A Schur complement for the Ising model in a tilted field on two triangles that share a side

The bonds ⟨ij⟩ are 1–2, 1–3, 2–3, 2–4, 3–4. With Pauli matrices, H = Σ J ZᵢZⱼ − Σ h Xᵢ − Σ b Zᵢ. Enclose the lowest eigenvalue E₀ for
  (a) J = 1; h = 1 on sites 1, 4 and 3 elsewhere; b = 2
  (b) J = −1; h = 2; b = 2

Bounds, including intermediate ones, are rounded outwards (lower ones down, upper ones up). Percentages come from the rounded numbers as printed.

(a) No off-diagonal element is positive, so by Perron–Frobenius some ground state is nonnegative and has every symmetry. Up to the site permutations (1 4) and (2 3), the amplitudes (with their weights) are ψ₁ on ↑↑↑↑ (1), ψ₂ on ↓↑↑↑ (2), ψ₃ on ↑↓↑↑ (2), ψ₄ on ↓↓↑↑ (4), ψ₅ on ↓↑↑↓ (1), ψ₆ on ↑↓↓↑ (1), ψ₇ on ↓↓↓↑ (2), ψ₈ on ↓↓↑↓ (2), ψ₉ on ↓↓↓↓ (1). The weight w counts the configurations that share an amplitude. H is symmetric for the squared norm Σ wψ², and ⟨H⟩ = Σ wψ(Hψ)/Σ wψ². On the amplitudes, H acts as
  (Hψ)₁ = −3ψ₁ − 2ψ₂ − 6ψ₃
  (Hψ)₂ = −ψ₁ − 3ψ₂ − 6ψ₄ − ψ₅
  (Hψ)₃ = −3ψ₁ − 5ψ₃ − 2ψ₄ − 3ψ₆
  (Hψ)₄ = −3ψ₂ − ψ₃ − ψ₄ − 3ψ₇ − ψ₈
  (Hψ)₅ = −2ψ₂ − 3ψ₅ − 6ψ₈
  (Hψ)₆ = −6ψ₃ − 3ψ₆ − 2ψ₇
  (Hψ)₇ = −6ψ₄ − ψ₆ + 5ψ₇ − ψ₉
  (Hψ)₈ = −2ψ₄ − 3ψ₅ + 3ψ₈ − 3ψ₉
  (Hψ)₉ = −2ψ₇ − 6ψ₈ + 13ψ₉

Single out ψ₃, which has the lowest diagonal entry. Call its index a, and write Hₐₖ for the coefficient of ψₖ in (Hψ)ₐ. The block Q of the other amplitudes has no positive off-diagonal element. So for any positive vector u, it exceeds the diagonal matrix of the ratios dₖ = (Qu)ₖ/uₖ by a sum of squares. Eliminating those amplitudes then proves H ≥ E, if E is below every dₖ and Σₖ HₐₖHₖₐ/(dₖ − E) ≤ Hₐₐ − E. With u = (11, 5, 4, 3, 10, 3, 2, 1) the ratios are −43/11, −53/5, −15/2, −31/3, −18/5, −20/3, −7, −5, and E = −10.76 passes:
  18/(−43/11 + 10.76) + 2/(−15/2 + 10.76) + 18/(−18/5 + 10.76) ≤ 5.7549 ≤ −5 + 10.76 = 5.76.

With u = (30, 13, 10, 7, 28, 6, 4, 2) the ratios are −58/15, −136/13, −71/10, −71/7, −24/7, −10, −35/4, −5, and E = −10.69 passes:
  18/(−58/15 + 10.69) + 2/(−71/10 + 10.69) + 18/(−24/7 + 10.69) ≤ 5.6740 ≤ −5 + 10.69 = 5.69.

For an upper bound, ψ = (20, 8, 23, 6, 4, 19, 4, 2, 1) has Hψ = (−214, −84, −244, −67, −40, −203, −36, −21, −7) and ⟨H⟩ = (−4280 − 1344 − 11224 − 1608 − 160 − 3857 − 288 − 84 − 7)/(400 + 128 + 1058 + 144 + 16 + 361 + 32 + 8 + 1) = −5713/537 ≤ −10.6387. Second-order perturbation theory, Hₐₐ − Σₖ HₐₖHₖₐ/(Hₖₖ − Hₐₐ), gives −5 − 9 − 1/2 − 9 = −23.5, provably too low.

Hence −10.69 ≤ E₀ ≤ −10.6387, a gap of 0.91% of the trial energy's depth below the best unsymmetrized configuration (at −5). Numerically (uncertified) E₀ ≈ −10.6431, so the lower bound has 91% of the slack.

(b) Now
  (Hψ)₁ = −13ψ₁ − 4ψ₂ − 4ψ₃
  (Hψ)₂ = −2ψ₁ − 5ψ₂ − 4ψ₄ − 2ψ₅
  (Hψ)₃ = −2ψ₁ − 3ψ₃ − 4ψ₄ − 2ψ₆
  (Hψ)₄ = −2ψ₂ − 2ψ₃ + ψ₄ − 2ψ₇ − 2ψ₈
  (Hψ)₅ = −4ψ₂ + 3ψ₅ − 4ψ₈
  (Hψ)₆ = −4ψ₃ + 3ψ₆ − 4ψ₇
  (Hψ)₇ = −4ψ₄ − 2ψ₆ + 3ψ₇ − 2ψ₉
  (Hψ)₈ = −4ψ₄ − 2ψ₅ + 5ψ₈ − 2ψ₉
  (Hψ)₉ = −4ψ₇ − 4ψ₈ + 3ψ₉

Single out ψ₁. With u = (1, …, 1) the ratios are −11, −9, −7, −5, −5, −5, −3, −5, and E = −15.87 passes:
  8/(−11 + 15.87) + 8/(−9 + 15.87) ≤ 2.8072 ≤ −13 + 15.87 = 2.87.

With u = (7, 6, 2, 2, 2, 1, 1, 1) the ratios are −47/7, −5, −14, −13, −11, −11, −9, −5, and E = −14.81 passes:
  8/(−47/7 + 14.81) + 8/(−5 + 14.81) ≤ 1.8037 ≤ −13 + 14.81 = 1.81.

For an upper bound, ψ = (29, 7, 6, 2, 2, 1, 1, 1, 0) has Hψ = (−429, −105, −86, −28, −26, −25, −7, −7, −8) and ⟨H⟩ = (−12441 − 1470 − 1032 − 224 − 52 − 25 − 14 − 14)/(841 + 98 + 72 + 16 + 4 + 1 + 2 + 2) = −3818/259 ≤ −14.7413. Second-order perturbation theory gives −13 − 1 − 4/5 = −14.8, within the bounds.

Hence −14.81 ≤ E₀ ≤ −14.7413, a gap of 3.9% of the trial energy's depth below the best unsymmetrized configuration (at −13). Numerically E₀ ≈ −14.7639, so the lower bound has 67% of the slack.